31 particles with the Coulomb repulsion 1/r in a periodic 3D cell

31 identical classical particles lie in a periodic cell of volume 31, which is a cube. They and their images interact by v(r) = 1/r, in a uniform neutralizing background. Enclose e₀, the least value of the energy per particle e.

Bounds are rounded outwards (lower ones down, upper ones up). Gaps come from the printed bounds.

The edges are 3.141, 3.141, 3.141, and the wave exp(2πik·x) with indices (n₁ n₂ n₃) has k² = q/9.868, where q = n₁² + n₂² + n₃². Take Ewald's split v = s + w with s = erfc(√π r)/r, and let a hat denote the Fourier transform. Then e = b + ½ Σ s(r) + ½ Σ m ŵ(k). The first sum is over a particle's partners and images, averaged over particles, and the second over k ≠ 0, with m = |Σ exp(2πik·x)|²/961. The constant is b = [−ŝ(0) − w(0)]/2 = −1.5. Both sums are nonnegative, and a particle's own images give 3.27×10⁻¹⁵, so e₀ ≥ −1.5000.

A Bravais lattice fits if its reciprocal basis has integer indices with determinant ±31. The best found are:
basis | q | first three r (partners) | ½ Σ s | ½ Σ m ŵ | e, at most
(1 0 3) (1 −3 1) (3 2 0) | 10, 11, 13 | 0.982 (2), 1.115 (2), 1.16 (2) | 0.030136 | 0.033365 | −1.4364
(1 2 2) (3 −1 1) (0 2 −3) | 9, 11, 13 | 0.961 (2), 1.077 (2), 1.101 (2) | 0.03401 | 0.03842 | −1.4275
(2 2 −1) (3 −1 1) (0 3 2) | 9, 11, 13 | 0.961 (2), 1.018 (2), 1.19 (2) | 0.03462 | 0.03859 | −1.4267
(1 0 3) (3 −1 0) (1 3 −1) | 10, 10, 11 | 0.967 (2), 1.043 (2), 1.063 (2) | 0.03501 | 0.03872 | −1.4262
The best of 304 numerical descents is lower by 0.0011. A particle's nearest partners average 0.9 at 1.02–1.03, 0.9 at 1.05, 0.9 at 1.07–1.08, 5.23 at 1.10–1.14, 3.29 at 1.16–1.18 and 0.13 at 1.20, and its verified energy gives e₀ ≤ −1.4375.

Following Delsarte and Yudin, move a function g(x) = Σ g_k cos(2πk·x)/31 from the first sum to the second. Both stay nonnegative if g lies below s summed over images and g_k ≥ −ŵ(k), and the bound rises by [g₀ − g(0)]/2. Linear programs find g, and Taylor bounds on boxes prove the inequality. Gaps are relative to the 0.0625 between b and the upper bound. Unused waves have g_k = 0, so their ½ Σ m ŵ is dropped, which is listed for the best trial on the same scale. The relaxed (dual) optimum can give an unused wave an impossible m ≤ −0.002, and the first with k² < 5.5 is named.
q up to | waves | lower bound | gap | dropped | violated | seconds
3 | 26 | −1.4961 | 94% | 53% | m(2 0 0) = −0.75 | 0.1
6 | 80 | −1.4783 | 65% | 48% | m(2 2 0) = −0.15 | 0.3
12 | 178 | −1.4710 | 54% | 6.1% | m(3 2 2) = −0.11 | 0.4
24 | 484 | −1.4465 | 14% | under 0.1% | m(4 3 0) = −0.082 | 0.8
36 | 924 | −1.4458 | 13% | under 0.1% | m(6 2 0) = −0.0064 | 1.9
48 | 1364 | −1.4458 | 13% | under 0.1% | m(7 1 1) = −0.054 | 2.7
So −1.4458 ≤ e₀ ≤ −1.4375.

Some waves of the best certificate, with m averaged over those related by symmetry (uncertified; 0 means zero within the solvers' tolerance):
indices | number | q | k | ŵ | ŵ + g_k | m, relaxed | m, trial
(1 0 0) | 6 | 1 | 0.318 | 2.28 | 2.28 | 0 | 8×10⁻⁶
(1 1 0) | 12 | 2 | 0.450 | 0.831 | 0.815 | 0 | 7×10⁻⁵
(1 1 1) | 8 | 3 | 0.551 | 0.403 | 0.380 | 0 | 0.00038
(2 0 0) | 6 | 4 | 0.637 | 0.220 | 0.197 | 0 | 4×10⁻⁵
(2 1 0) | 24 | 5 | 0.712 | 0.128 | 0.102 | 0 | 0.00059
(2 1 1) | 24 | 6 | 0.780 | 0.0775 | 0.0534 | 0 | 0.0018
(2 2 0) | 12 | 8 | 0.900 | 0.0308 | 0.0111 | 0 | 0.0034
(2 2 1) | 24 | 9 | 0.955 | 0.0199 | 0.0051 | 0 | 0.0072
(3 0 0) | 6 | 9 | 0.955 | 0.0199 | 0.0041 | 0 | 0.011
(3 1 0) | 24 | 10 | 1.007 | 0.0130 | 0.0011 | 0 | 0.011
(3 1 1) | 24 | 11 | 1.056 | 0.00861 | 0 | 0.10 | 0.018
(2 2 2) | 8 | 12 | 1.103 | 0.00574 | 0 | 0.058 | 0.87
(3 2 0) | 24 | 13 | 1.148 | 0.00385 | 0 | 0.22 | 0.0044
(3 2 1) | 48 | 14 | 1.191 | 0.00260 | 0 | 0.092 | 0.0067
(4 0 0) | 6 | 16 | 1.273 | 0.00120 | 0 | 0.20 | 0.82
(3 2 2) | 24 | 17 | 1.313 | 0.000825 | 0.00019 | 0 | 0.00072
(4 1 0) | 24 | 17 | 1.313 | 0.000825 | 0.00092 | 0 | 0.0045
Over all waves, and from unrounded values, the trial's ½ Σ (ŵ + g_k) m is 59% of the gap, with 14% from (2 1 1), and its pairs' s − g is the rest.

The infinite bcc crystal has e = −1.4442. That lies within the enclosure, so no frustration is proved.